An electron in a layer with image forces and an electric field: hypervirial bounds

In effective atomic units, H = −½ d²/dz² + 0.25/z + 2z acts in the 1D continuum region 0 < z < 2, with ψ = 0 on both walls. The 1/z term is the repulsion from an image charge. The electric force is 2, towards the left wall. Use moments of the density to locate E, the second level, and its force on the wall at z = R = 2, meaning −∂E/∂R at fixed potential.

Bounds, including intermediate ones, are rounded outwards (lower ones down, upper ones up). Gaps come from the printed numbers.

With z = 2x and e = 8E, u = ψ obeys −u″ + Qu = eu, where Q = 1/x + 32x. Let ∫u² dx = 1 and w = u′(1)². For g(0) = 0, the commutator with g∂ + ∂g gives ⟨Dg⟩ = g(1)w, where Dg = ½g‴ + 2(e − Q)g′ − Q′g. So
  g = x: w = 2e − ⟨1/x⟩ − 96⟨x⟩
  g = x²: w = 4e⟨x⟩ − 3 − 160⟨x²⟩
  g = x³: w = 6e⟨x²⟩ + 3 − 5⟨x⟩ − 224⟨x³⟩
  g = x⁴: w = 8e⟨x³⟩ + 12⟨x⟩ − 7⟨x²⟩ − 288⟨x⁴⟩
  g = x⁵: w = 10e⟨x⁴⟩ + 30⟨x²⟩ − 9⟨x³⟩ − 352⟨x⁵⟩
  g = x⁶: w = 12e⟨x⁵⟩ + 60⟨x³⟩ − 11⟨x⁴⟩ − 416⟨x⁶⟩
  g = x⁷: w = 14e⟨x⁶⟩ + 105⟨x⁴⟩ − 13⟨x⁵⟩ − 480⟨x⁷⟩
  g = x⁸: w = 16e⟨x⁷⟩ + 168⟨x⁵⟩ − 15⟨x⁶⟩ − 544⟨x⁸⟩
If Dg > 0 inside and g(1) ≤ 0, the two sides have opposite signs, so no level has that e. Dg is linear in e, so checking two energies excludes all between. The windows below are placed knowing the levels, from local-energy bounds.

g = −x − 10x² + 51x³ + 38x⁴ − 420x⁵ + 694x⁶ − 469x⁷ + 117x⁸ has g(1) = 0 and
  x·Dg = e(−2x − 40x² + 306x³ + 304x⁴ − 4200x⁵ + 8328x⁶ − 6566x⁷ + 1872x⁸) + 1 + 183x + 297x² − 11266x³ + 33996x⁴ − 67823x⁵ + 173593x⁶ − 290459x⁷ + 225120x⁸ − 63648x⁹.
At e = 35 that is 1 + 113x − 1103x² − 556x³ + 44636x⁴ − 214823x⁵ + 465073x⁶ − 520269x⁷ + 290640x⁸ − 63648x⁹, which stays above 0.9 on 0 < x < 1, coming closest near x = 0.
At e = 42 that is 1 + 99x − 1383x² + 1586x³ + 46764x⁴ − 244223x⁵ + 523369x⁶ − 566231x⁷ + 303744x⁸ − 63648x⁹, which stays above 0.28 on 0 < x < 1, coming closest near x = 0.15.
This excludes 35 ≤ e ≤ 42.

g = −x − 19x² + 8x³ + 561x⁴ − 1942x⁵ + 2678x⁶ − 1697x⁷ + 412x⁸ has g(1) = 0 and
  x·Dg = e(−2x − 76x² + 48x³ + 4488x⁴ − 19420x⁵ + 32136x⁶ − 23758x⁷ + 6592x⁸) + 1 + 81x + 6788x² − 59147x³ + 176366x⁴ − 369211x⁵ + 774861x⁶ − 1120228x⁷ + 814560x⁸ − 224128x⁹.
At e = 45 that is 1 − 9x + 3368x² − 56987x³ + 378326x⁴ − 1243111x⁵ + 2220981x⁶ − 2189338x⁷ + 1111200x⁸ − 224128x⁹, which stays above 0.99 on 0 < x < 1, coming closest near x = 0.001.
At e = 47 that is 1 − 13x + 3216x² − 56891x³ + 387302x⁴ − 1281951x⁵ + 2285253x⁶ − 2236854x⁷ + 1124384x⁸ − 224128x⁹, which stays above 0.4 on 0 < x < 1, coming closest near x = 0.17.
This excludes 45 ≤ e ≤ 47.

Local-energy bounds show that the second level is the only one between e = 47 and 84, with the next Δ ≈ 49.6 higher. For each degree of g, linear programs extend chains of excluded windows inwards from those two values until the steps become small, each aimed part of the way to the known level and checked exactly. On what is left, any g with g(1) = 1 puts w between the extremes of Dg.
degree | new windows | e ≥ | e ≤ | gap/Δ | w ≥ | w ≤ | seconds
4 | 0 | 47 | 84 | 0.75 | – | – | 0.05
6 | 0 | 47 | 84 | 0.75 | – | – | 0.06
8 | 3 | 49 | 84 | 0.71 | – | – | 0.1
10 | 3 | 52 | 84 | 0.65 | – | – | 0.2
12 | 14 | 55.7 | 59.3 | 0.073 | 57.0 | 66.0 | 0.5
14 | 14 | 57.4 | 58.9 | 0.030 | 61.2 | 65.1 | 0.6
16 | 13 | 58.09 | 58.86 | 0.016 | 63.0 | 65.1 | 0.8
The best of these give 7.261 ≤ E ≤ 7.358, and the force w/(2R³) = w/16 lies between 3.93 and 4.07.

The eigenfunction has e ≈ 58.84, ⟨1/x⟩ ≈ 3.031, ⟨x⟩ ≈ 0.5169 and ⟨x²⟩ ≈ 0.3353 (uncertified), so the first relation reads w ≈ 117.68 − 3.03 − 49.62 ≈ 65.0.